Order of two Bloch levels at k = (0, 0, 1) in a body-centred tetragonal lattice with space group I4₁/acd

A particle in the infinite continuum has H = −∇² + V, with

V = C₁ − 0.6 C₂
C₁ = sin 2x cos y sin z + sin x sin 2y cos z
C₂ = sin 2x cos y sin 3z − sin x sin 2y cos 3z

The coordinates are the phases bᵢ·r of the conventional cell's reciprocal basis, so ∇² = ∂x² + ∂y² + 0.25∂z², with energies in units of ħ²b₁²/2m. Reciprocal vectors G = (h, j, l) have integer entries with h + j + l even, and |G|² = h² + j² + 0.25l².

At Bloch vector k = (0, 0, 1), sector A is even under (x, y, z) → (x, y + π, −z) and (x, −y, −z + π), and odd under (−x, y, z + π). Sector B is even under (−x, y, z + π), and odd under (y + π/2, −x + 3π/2, −z + π/2). Bound their lowest levels, E_A and E_B, and Δ = E_B − E_A.

Bounds are rounded outwards (lower ones down, upper ones up), and each term in a sum's upper bound is rounded up. Percentages and bounds on Δ come from the printed numbers.

Term by term V ≥ −(1×2 + 0.6×2) = −3.2, and subdividing the cell proves V ≥ v = −1.61.

Sector A has symmetrized waves of kinetic energy 1, 2, 2.25, …, of which nine are needed.

function | kinetic energy t | mean square
f₁ = sin x | 1 | 1/2
f₂ = cos x cos y sin z | 2.25 | 1/8
f₃ = cos x cos y sin 3z | 4.25 | 1/8
f₄ = sin 2y cos z | 4.25 | 1/4
f₅ = sin 2y cos 3z | 6.25 | 1/4
f₆ = cos 2x sin 2y cos z | 8.25 | 1/8
f₇ = cos 3x cos y sin z | 10.25 | 1/8
f₈ = cos 2x sin 2y cos 3z | 10.25 | 1/8
f₉ = cos 3x cos y sin 3z | 12.25 | 1/8

C₁f₁ = (1/2) f₂ + (1/2) f₄ − (1/2) f₆ − (1/2) f₇
C₂f₁ = (1/2) f₃ − (1/2) f₅ + (1/2) f₈ − (1/2) f₉
Vf₁ = 0.5 f₂ − 0.3 f₃ + 0.5 f₄ + 0.3 f₅ − 0.5 f₆ − 0.5 f₇ − 0.3 f₈ + 0.3 f₉

So f₁ has energy θ = 1, and squared couplings (after normalization) w₂ = 0.5²/4 = 0.0625, w₃ = 0.3²/4 = 0.0225, w₄ = 0.5²/2 = 0.125, w₅ = 0.3²/2 = 0.045, w₆ = 0.5²/4 = 0.0625, w₇ = 0.5²/4 = 0.0625, w₈ = 0.3²/4 = 0.0225 and w₉ = 0.3²/4 = 0.0225. W = V − v is nonnegative with mean 1.61 in f₁, so Cauchy–Schwarz gives W ≥ |Wf₁⟩⟨Wf₁|/⟨f₁, Wf₁⟩ (Aronszajn). This rank-one term lifts the lowest level of −∇² + v from −0.61 to at least E, for any E between that and the next level, 0.39, at which Σ w/(t + v − E) ≤ 1.61²/(E + 0.61) − 1.61. At E = 0.38 the left side is 0.0625/0.26 + 0.1475/2.26 + 0.045/4.26 + 0.0625/6.26 + 0.085/8.26 + 0.0225/10.26 ≤ 0.241 + 0.066 + 0.011 + 0.010 + 0.011 + 0.003 = 0.342 and the right is at least 1.008, so E_A ≥ 0.38. V averages 0 in f₂, so f₁ + u f₂ has energy (1 + 0.25 u + 0.5625 u²)/(1 + 0.25 u²), and u = −0.39 gives E_A ≤ 0.96.

Sector B starts at t = 1, 2, 2, …, of which seven are needed.

function | t | mean square
g₁ = cos x + sin y | 1 | 1
g₂ = sin x cos y cos z + sin x cos y sin z | 2.25 | 1/4
g₃ = sin x cos y cos 3z − sin x cos y sin 3z | 4.25 | 1/4
g₄ = sin 2x sin 2y cos z + sin 2x sin 2y sin z | 8.25 | 1/4
g₅ = sin 3x cos y sin z − sin x cos 3y cos z | 10.25 | 1/4
g₆ = sin 2x sin 2y cos 3z − sin 2x sin 2y sin 3z | 10.25 | 1/4
g₇ = sin 3x cos y sin 3z + sin x cos 3y cos 3z | 12.25 | 1/4

C₁g₁ = (1/2) g₂ + (1/2) g₄ + (1/2) g₅
C₂g₁ = −(1/2) g₃ − (1/2) g₆ + (1/2) g₇
Vg₁ = 0.5 g₂ + 0.3 g₃ + 0.5 g₄ + 0.5 g₅ + 0.3 g₆ − 0.3 g₇

Here θ = 1, and w₂ = 0.5²/4 = 0.0625, w₃ = 0.3²/4 = 0.0225, w₄ = 0.5²/4 = 0.0625, w₅ = 0.5²/4 = 0.0625, w₆ = 0.3²/4 = 0.0225 and w₇ = 0.3²/4 = 0.0225. Now W has mean 1.61, and E = 0.38 lies between −0.61 and 0.39. The sum is 0.0625/0.26 + 0.0225/2.26 + 0.0625/6.26 + 0.085/8.26 + 0.0225/10.26 ≤ 0.241 + 0.010 + 0.010 + 0.011 + 0.003 = 0.275, against 1.61²/0.99 − 1.61 ≥ 1.008, so E_B ≥ 0.38. V averages 0 in g₂, so g₁ + u g₂ has energy (1 + 0.25 u + 0.5625 u²)/(1 + 0.25 u²), and u = −0.39 gives E_B ≤ 0.96.

So far −0.58 ≤ Δ ≤ 0.58, which leaves the order open. Now let P project on a sector's n functions of least kinetic energy, listed above or not. Ritz's upper bound ignores the rest. Schur's lower bound keeps the couplings to them, but lowers V to −1.61 among them. Aronszajn's lowers W = V + 1.61 ≥ 0 to WP(PWP)⁻¹PW, and also bounds the second level, which Temple's inequality needs.

sector | n | Ritz (upper) | Schur | Aronszajn | Temple | (upper − best lower)/splitting | time
A | 1 | 1.00 | 0.38 | 0.38 | no bound | 1522% | 5 ms
A | 3 | 0.95 | 0.83 | 0.84 | 0.45 | 270% | 4 ms
A | 7 | 0.909 | 0.871 | 0.872 | 0.628 | 91% | 5 ms
A | 17 | 0.891 | 0.876 | 0.877 | 0.750 | 34% | 7 ms
A | 39 | 0.87936 | 0.87916 | 0.87916 | 0.87554 | 0.49% | 12 ms
A | 89 | 0.8791814 | 0.8791802 | 0.8791802 | 0.8791384 | 0.0029% | 29 ms
A | 201 | 0.87918026 | 0.87918025 | 0.87918025 | 0.87918017 | 2.5×10⁻⁵% | 0.1 s
B | 1 | 1.00 | 0.38 | 0.38 | no bound | 1522% | 5 ms
B | 3 | 1.00 | 0.45 | 0.53 | −1.75 | 1154% | 4 ms
B | 8 | 0.941 | 0.915 | 0.916 | 0.723 | 61% | 5 ms
B | 19 | 0.933 | 0.917 | 0.917 | 0.790 | 39% | 8 ms
B | 44 | 0.919932 | 0.919904 | 0.919904 | 0.919204 | 0.069% | 10 ms
B | 100 | 0.91990718 | 0.91990618 | 0.91990619 | 0.91987149 | 0.0024% | 35 ms
B | 222 | 0.91990624 | 0.91990623 | 0.91990623 | 0.91990618 | 2.5×10⁻⁵% | 0.1 s

Hence 0.04072597 ≤ Δ ≤ 0.04072599, and A is lower. Among all the levels at this k (uncertified), E_A is shared by bands 3 and 4 and E_B is shared by bands 5 and 6.

First-order perturbation theory gives Δ = 0, missing the splitting. Second order gives 1 − 0.0625/1.25 − 0.1475/3.25 − 0.045/5.25 − 0.0625/7.25 − 0.085/9.25 − 0.0225/11.25 ≈ 0.87623 for A, which is provably too low, by about 7.2% of |Δ|. For B it gives 1 − 0.0625/1.25 − 0.0225/3.25 − 0.0625/7.25 − 0.085/9.25 − 0.0225/11.25 ≈ 0.92327, which is provably too high, by about 8.3% of |Δ|.

Against E_A ≈ 0.87918, at n = 7 the Ritz value, 0.90811, is 0.02893 too high and the Schur bound, 0.87116, is 0.00802 too low. The omitted part of the state has mean kinetic energy 8.2 and mean potential −0.1 (uncertified), where the bound assumes −1.61. Giving every omitted function the least of their kinetic energies, 6, makes the Schur bound 0.84454, which multiplies its error by 4.3. Using the floor −3.2 instead makes the Schur bound 0.85457, which multiplies its error by 3.1.